Bound states of a waveguide junction with three leads

· · · A · · · ·
· · · B C · · ·
← D · E · · F →
· G H I J K L ·
· · M N O P Q R
· S T · U · · ↓
· V · · · · · ·

The lettered columns are 1, 3, 1, 3, 2, 1 and 1 wide, and the rows, from the top, 2, 3, 2, 2, 2, 1 and 3 high. Each arrow continues its row or column to infinity. With hard walls, bound the eigenvalues λₙ of −∇² below the continuum.

Bounds are rounded outwards (lower ones down, upper ones up). Gaps and binding energies come from the printed numbers.

The leads are 1 and 2 wide, so the continuum's edge is π²/4 = 2.467401. Cutting off the leads and separating these pieces, with Neumann conditions on all sides that aren't entirely wall, can only lower any level that lies below the edge:

piece | size | hard on | levels/π²
ABE | 1×7 | left, top | too high: (1/2)² + (1/14)² = 25/98
C | 3×3 | right, bottom, top | (1/6)² + (1/3)² = 5/36; too high: (1/2)² + (1/3)² = 13/36
D | 1×2 | right, top | too high: (1/2)² + (1/4)² = 5/16
F | 1×2 | left, top | too high: (1/2)² + (1/4)² = 5/16
GHI | 5×2 | left | (1/10)² + 0 = 1/100; (3/10)² + 0 = 9/100; too high: (1/2)² + 0 = 1/4
JOU | 3×5 | bottom, top | 0 + (1/5)² = 1/25; (1/3)² + (1/5)² = 34/225; 0 + (2/5)² = 4/25; too high: (1/3)² + (2/5)² = 61/225
KP | 2×4 | bottom, top | 0 + (1/4)² = 1/16; too high: 0 + (1/2)² = 1/4
L | 1×2 | right | too high: (1/2)² + 0 = 1/4
MN | 4×2 | left | (1/8)² + 0 = 1/64; (3/8)² + 0 = 9/64; too high: (1/8)² + (1/2)² = 17/64
QR | 2×2 | right | (1/4)² + 0 = 1/16; too high: (1/4)² + (1/2)² = 5/16
SV | 1×4 | left, bottom, top | too high: (1/2)² + (1/4)² = 5/16
T | 3×1 | right, bottom | too high: (1/6)² + (1/2)² = 5/18

With ten values below 1/4, at most ten levels lie there. Hard walls around BC (4×3, with 25/144) and HIJKLMNOPQ (10×4, with 29/400, 41/400, 61/400 and 89/400) prove at least five.

Cut each lead off. A hard wall at the cut raises the levels. A Robin wall with the coefficient κ = √(t − ε), where t is that lead's threshold, can only lower any level that lies below the energy ε. With ε at the edge, finite elements (Lehmann–Goerisch from below, Ritz from above) bracket the count:

lead kept, in widths | Robin levels ≥ | hard levels ≤ | count | time
0 | 0.6066, 0.9045, 1.326, 1.693, 1.890, 2.099, 2.259, 2.761 | 0.6068, 0.9049, 1.328, 1.694, 1.892, 2.103, 2.261, 2.771 | 7 | 1.3 s
1/2 | 0.6067, 0.9046, 1.326, 1.693, 1.890, 2.100, 2.260, 2.761 | 0.6068, 0.9047, 1.327, 1.694, 1.891, 2.101, 2.261, 2.764 | 7 | 1.2 s
3/2 | 0.6067, 0.9046, 1.326, 1.693, 1.890, 2.100, 2.260, 2.610 | 0.6068, 0.9047, 1.327, 1.694, 1.891, 2.101, 2.261, 2.763 | 7 | 1.4 s

Putting ε at each level gives the lower bounds below, and trial tails that decay at the rate κ give the upper ones. Binding is the edge minus the upper bound.

n | widest lead's κ | lower | upper | binding/edge | gap/binding
1 | 1.363 | 0.606717 | 0.606723 | 75.4% | 0.00032%
2 | 1.249 | 0.904627 | 0.904633 | 63.3% | 0.00038%
3 | 1.068 | 1.32637 | 1.32639 | 46.2% | 0.0018%
4 | 0.8793 | 1.69392 | 1.69395 | 31.3% | 0.0039%
5 | 0.7593 | 1.89063 | 1.89069 | 23.4% | 0.010%
6 | 0.6058 | 2.10022 | 2.10025 | 14.9% | 0.0082%
7 | 0.455 | 2.26022 | 2.26025 | 8.40% | 0.014%

So exactly seven levels lie below the edge. The maps give the trial probabilities in percent (uncertified), with the sign of ψ, or ± where both signs matter.

n = 1, with under 1% in the leads:
 ·  · <1  ·  ·  ·  ·
 ·  · <1 <1  ·  ·  ·
<1  · <1  ·  · <1  ·
<1  7  7 22  5 <1  ·
 · 10  8 33  6  1 <1
<1 <1  ·  1  ·  ·  ·
<1  ·  ·  ·  ·  ·  ·

n = 2, with under 1% in the leads:
  ·   ·  <1   ·   ·   ·   ·
  ·   ·  <1  <1   ·   ·   ·
 <1   ·  <1   ·   ·  <1   ·
 <1 +18  +5  ±8 −12  −1   ·
  · +25  +5 −11 −13  −1  <1
 <1  +1   ·  <1   ·   ·   ·
 <1   ·   ·   ·   ·   ·   ·

n = 3, with under 1% in the leads:
  ·   ·  <1   ·   ·   ·   ·
  ·   ·  <1  <1   ·   ·   ·
 <1   ·  <1   ·   ·  <1   ·
 <1 −10  +1  ±9 −17  −3   ·
  · −15  +2 +18 −17  −5  −1
 <1  −1   ·  +1   ·   ·   ·
 <1   ·   ·   ·   ·   ·   ·

n = 4, with under 1% in the leads:
  ·   ·  <1   ·   ·   ·   ·
  ·   · +10 +90   ·   ·   ·
 <1   ·  <1   ·   ·  <1   ·
 <1  <1  <1  <1  <1  <1   ·
  ·  <1  <1  <1  <1  <1  <1
 <1  <1   ·  <1   ·   ·   ·
 <1   ·   ·   ·   ·   ·   ·

n = 5, with under 1% in the leads:
  ·   ·  <1   ·   ·   ·   ·
  ·   ·  <1  <1   ·   ·   ·
 <1   ·  <1   ·   ·  <1   ·
 <1  ±7 −15 −11  −5  −2   ·
  · +18  −3 +25  ±4  −3  <1
 <1  +3   ·  +4   ·   ·   ·
 <1   ·   ·   ·   ·   ·   ·

n = 6, with under 1% in the leads:
  ·   ·  <1   ·   ·   ·   ·
  ·   ·  <1  <1   ·   ·   ·
 <1   ·  <1   ·   ·  <1   ·
 +1 +13  ±1 +27  ±5  −2   ·
  ·  ±6  −9 ±18  −8  −6  −1
 <1  <1   ·  −3   ·   ·   ·
 <1   ·   ·   ·   ·   ·   ·

n = 7, with under 1% in the leads:
  ·   ·  <1   ·   ·   ·   ·
  ·   ·  <1  <1   ·   ·   ·
 <1   ·  <1   ·   ·  <1   ·
 +2 +32  +1 −10  −3  <1   ·
  · −26  −1 +11  +2  +1  <1
 <1  −8   ·  +3   ·   ·   ·
 <1   ·   ·   ·   ·   ·   ·